Ground-state bootstrap of a Kerr oscillator with two-photon driving

A bosonic mode a has, with no cut-off on the number of quanta,
  H = a†²a² + 2a†a − 0.5(a†² + a²).
Bound its lowest eigenvalue E₀ on both sides.

Bounds, including derived ones, are rounded outwards (lower ones down, upper ones up). Widths and growth factors come from the printed numbers, and keep two significant digits.

Means are taken in a ground state, averaged over a → −a and complex conjugation, so they are real. The equation of motion is
  [a, H] = 2a†a² − a† + 2a
For y(m, n) = ⟨a†ᵐaⁿ⟩, stationarity is the recursion
  2(m − n) y(m + 1, n + 1) + n y(m + 1, n − 1) + (m − n)(m + n + 1) y(m, n) − m y(m − 1, n + 1) + 0.5n(n − 1) y(m, n − 2) − 0.5m(m − 1) y(m − 2, n) = 0
Some of its first cases, as ⟨[O, H]⟩ = 0, are
  O = a²: 4⟨a†a³⟩ + 6⟨a²⟩ − 2⟨a†a⟩ − 1 = 0
  O = a†a³: 4⟨a†²a⁴⟩ + ⟨a⁴⟩ + 10⟨a†a³⟩ − 3⟨a†²a²⟩ − 3⟨a†a⟩ = 0
  O = a⁴: 8⟨a†a⁵⟩ + 20⟨a⁴⟩ − 4⟨a†a³⟩ − 6⟨a²⟩ = 0
  O = a†a⁵: 8⟨a†²a⁶⟩ + ⟨a⁶⟩ + 28⟨a†a⁵⟩ − 5⟨a†²a⁴⟩ − 10⟨a†a³⟩ = 0
No operator lowers the ground energy, so ⟨O†[H, O]⟩ ≥ 0:
  O = a: −2⟨a†²a²⟩ + ⟨a²⟩ − 2⟨a†a⟩ ≥ 0
  O = a†: 2⟨a†²a²⟩ − ⟨a²⟩ + 6⟨a†a⟩ + 2 ≥ 0
  O = a†a: 2⟨a²⟩ ≥ 0
  O = a²: −4⟨a†³a³⟩ + 2⟨a†a³⟩ − 6⟨a†²a²⟩ + ⟨a²⟩ ≥ 0
  O = a†²: 4⟨a†³a³⟩ − 2⟨a†a³⟩ + 30⟨a†²a²⟩ − 5⟨a²⟩ + 48⟨a†a⟩ + 12 ≥ 0

For a short certificate, H equals −0.087 + Σ v†Gv, where the positive pivots of G's Gaussian elimination show that it is a sum of squares:
  v = (a², 1), G = [1, −0.173; −0.173, 0.0318], pivots ≈ 1.0, 0.0019
    v†Gv = a†²a² − 0.173(a†² + a²) + 0.0318
  v = (a, a†), G = [1.9448, −0.327; −0.327, 0.0552], pivots ≈ 1.9, 2.2×10⁻⁴
    v†Gv = −0.327(a†² + a²) + 2a†a + 0.0552
So E₀ ≥ −0.087.

By themselves, squares O†O with O above degree 2 add nothing, since their leading terms can't cancel. They count in the rows that impose both ⟨O†O⟩ ≥ 0 and ⟨O†[H, O]⟩ ≥ 0. The table has the least and greatest ⟨H⟩ that the constraints allow, for all O up to a degree, from exactly checked semidefinite duals. The width between them is relative to 0.0843, the best upper bound's gain over the best coherent state, whose energy is about 0.

constraints | free moments | lower | upper | width | seconds
squares only | 5 | −0.08491 | none | — | 0.02
both, degree 2 | 5 | −0.08491 | −0.0815 | 0.040 | 0.04
both, degree 3 | 7 | −0.0842665578 | −0.08426644 | 1.4×10⁻⁶ | 0.07

A trial state with 70 oscillator states gives E₀ ≤ −0.0842665524. With constraints left out at degree 3, each bound's distance from the opposite end of the best interval, [−0.0842665578, −0.0842665524], grows by the factor in brackets:

restriction | lower | upper
O above degree 2 only annihilates | −0.08468 (×77000) | −0.0818 (×21000)
O above degree 2 has at most one creation operator | −0.084266566 (×2.5) | −0.0818 (×21000)
⟨O†[H, O]⟩ ≥ 0 only to degree 2, stationarity kept | −0.0842665579 (×1.0) | −0.0818 (×21000)
⟨O†O⟩ only to degree 2 | −0.08471 (×82000) | −0.084251 (×130)

With ⟨H⟩ at most the trial state's energy, the constraints bound other means, beside uncertified values.

mean of | certified at degree 3 | an optimum with squares only
a†a | [0.02842, 0.02843] | 0.029
a†²a² | [0.02928, 0.02929] | 0.030
a†² + a² | [0.34082, 0.34083] | 0.35

The vacuum gives E₀ ≤ 0. On the Fock states |0⟩, |2⟩, |4⟩,
  H = [0, −0.5√2, 0; −0.5√2, 6, −√3; 0, −√3, 20],
and the vector (1, 0.12, 0.01) gives E₀ ≤ −0.08424. The ratio ⟨a†²a²⟩/⟨a†a⟩² is in [36.225, 36.264], so the quanta are bunched. The variance of i(a† − a) is in [0.7160, 0.7161], below the vacuum's 1.